Casimir bounds for Mn₁₂ as a 2×6 grid

All 12 sites are Mn³⁺ (s = 2). H = Σ J Sᵢ·Sⱼ over 16 bonds (model values, cm⁻¹):
J = 12 on 1–2, 3–4, 4–5, 5–6, 7–8, 8–9, 9–10, 11–12
J = 4 on 1–7, 2–3, 2–8, 3–9, 4–10, 5–11, 6–12, 10–11
Bound E₀, the lowest of its 2.4×10⁸ energies, by splitting H into solvable pieces.

Bounds are rounded outwards (lower ones down, upper ones up). Gaps, the slack and its shares come from the printed numbers.

If H is a sum of pieces, E₀ is at least the sum of their lowest eigenvalues. S(A) sums the spins on the sites A, so S(A)² = Σ s(s+1) + 2Σ Sᵢ·Sⱼ. Two such spins of sizes a and b, coupled to c (written a ⊗ b → c), have S(A)·S(B) = [c(c+1) − a(a+1) − b(b+1)]/2. Images are under (1 12)(2 11)(3 10)(4 9)(5 8)(6 7).

Minimizing each bond, E₀ ≥ −8×12×2×(2 + 1) − 8×4×2×(2 + 1) = −768. That would need S₂·S(1,3,8) = −3×6 = −18, below its minimum −14.

A star is a site with some of its neighbours. A linear program shares the couplings among stars:
  4 S₂·S(1,3,8) ≥ −4×2×(6 + 1) = −56; likewise S₁₁·S(5,10,12)
  4 S₄·S(3,5,10) ≥ −4×2×(6 + 1) = −56; likewise S₉·S(3,8,10)
  4 S₁·S(2,7) ≥ −4×2×(4 + 1) = −40; likewise S₁₂·S(6,11)
  8 S₄·S(3,5) ≥ −8×2×(4 + 1) = −80; likewise S₉·S(8,10)
  4 S₁·S₂ ≥ −4×2×(2 + 1) = −24; likewise S₁₁·S₁₂
  12 S₅·S₆ ≥ −12×2×(2 + 1) = −72; likewise S₇·S₈
Pairs in several pieces get their full J: 3×4 = 12 on 1–2; 8 + 4 = 12 on 3–4, 4–5 (and pairs equivalent by symmetry). So E₀ ≥ −2×56 − 2×56 − 2×40 − 2×80 − 2×24 − 2×72 = −656. Bicliques such as S(1,8)·S(2,7) gain nothing.

Any state's mean energy bounds E₀ from above. A collinear state with 2, 4, 6, 7, 9, 11 down satisfies every bond and gives −8×48 − 8×16 = −512. In a coupled state Sᵢ acts as gᵢS(A) (projection theorem), with g = 1 at first. Joining A to B adds the energy K times the product S(A)·S(B), where K = Σ J gᵢgⱼ over the bonds between them:
  Align S(2,7) to 4: g = 1/2.
  Align S(3,10) to 4: g = 1/2.
  Align S(6,11) to 4: g = 1/2.
  S₁ with S(2,7), 2 ⊗ 4 → 2: product (6 − 6 − 20)/2 = −10, K = 12×(1/2) + 4×(1/2) = 8, energy −80; g scales by (6 − 10)/6 = −2/3 and 5/3.
  S(6,11) with S₁₂, 4 ⊗ 2 → 2: product (6 − 20 − 6)/2 = −10, K = 4×(1/2) + 12×(1/2) = 8, energy −80; g scales by (20 − 10)/6 = 5/3 and −2/3.
  S(1,2,7) with S₉, 2 ⊗ 2 → 4: product (20 − 6 − 6)/2 = 4, K = 0, energy 0; g scales by 1/2 and 1/2.
  S₄ with S(6,11,12), 2 ⊗ 2 → 4: product (20 − 6 − 6)/2 = 4, K = 0, energy 0; g scales by 1/2 and 1/2.
  S(1,2,7,9) with S₈, 4 ⊗ 2 → 2: product (6 − 20 − 6)/2 = −10, K = 4×(5/12) + 12×(5/12) + 12×(1/2) = 38/3, energy −380/3; g scales by (20 − 10)/6 = 5/3 and −2/3.
  S(4,6,11,12) with S₅, 4 ⊗ 2 → 2: product (6 − 20 − 6)/2 = −10, K = 12×(1/2) + 12×(5/12) + 4×(5/12) = 38/3, energy −380/3; g scales by (20 − 10)/6 = 5/3 and −2/3.
  S(1,2,7,8,9) with S(4,5,6,11,12), 2 ⊗ 2 → 4: product (20 − 6 − 6)/2 = 4, K = 0, energy 0; g scales by 1/2 and 1/2.
  S(1,2,4…9,11,12) with S(3,10), 4 ⊗ 4 → 0: product (0 − 20 − 20)/2 = −20, K = 2×4×(25/72)×(1/2) + 2×12×(5/12)×(1/2) + 2×4×(5/12)×(1/2) = 145/18, energy −1450/9.
So E₀ ≤ −2×80 − 2×380/3 − 1450/9 = −5170/9, with S = 0.

method | certified E₀ | relative gap to −602.02
16 bonds | ≥ −768.00 | 28%
+ 36 stars | ≥ −656.00 | 9.0%
+ 5 bicliques | ≥ −656.00 | 9.0%
+ mixtures of S(A)², S(B)², S(A)·S(B) on pairs, ≤ 6 connected sites, stars or bicliques (0.4 s) | ≥ −656.00 | 9.0%
SDP, ⟨O†O⟩ ≥ 0 for O linear in the spins (36 moments, <0.1 s) | ≥ −768.01 | 28%
SDP, O quadratic (1167 moments, 1 s) | ≥ −604.06 | 0.34%
collinear | ≤ −512.00 | 15%
coupled | ≤ −574.44 | 4.6%
matrix-product state (80 multiplets kept, S = 0, 2 s) | ≤ −602.02 | 0

Uncertified ⟨Sᵢ·Sⱼ⟩, averaged over images, in the matrix-product state (coupled state in brackets): −5.30 (−5.00) on 1–2, −4.30 (−5.00) on 1–7, −3.88 (−3.47) on 2–3, −3.80 (−4.17) on 2–8, −4.93 (−4.17) on 3–4, −3.96 (−4.17) on 3–9, −4.49 (−5.00) on 4–5, −5.05 (−4.17) on 5–6. The last split's slack, −602.02 + 656 = 53.98, divides among its pieces by how far their means in that state (from unrounded correlations) exceed their minima:
piece | mean | minimum | share with images
12 S₅·S₆ | −60.6 | −72 | 42%
8 S₄·S(3,5) | −75.4 | −80 | 17%
4 S₂·S(1,3,8) | −51.9 | −56 | 15%
4 S₁·S₂ | −21.2 | −24 | 10%
4 S₄·S(3,5,10) | −53.5 | −56 | 9%
4 S₁·S(2,7) | −38.4 | −40 | 6%
Rounding makes the shares total 99%.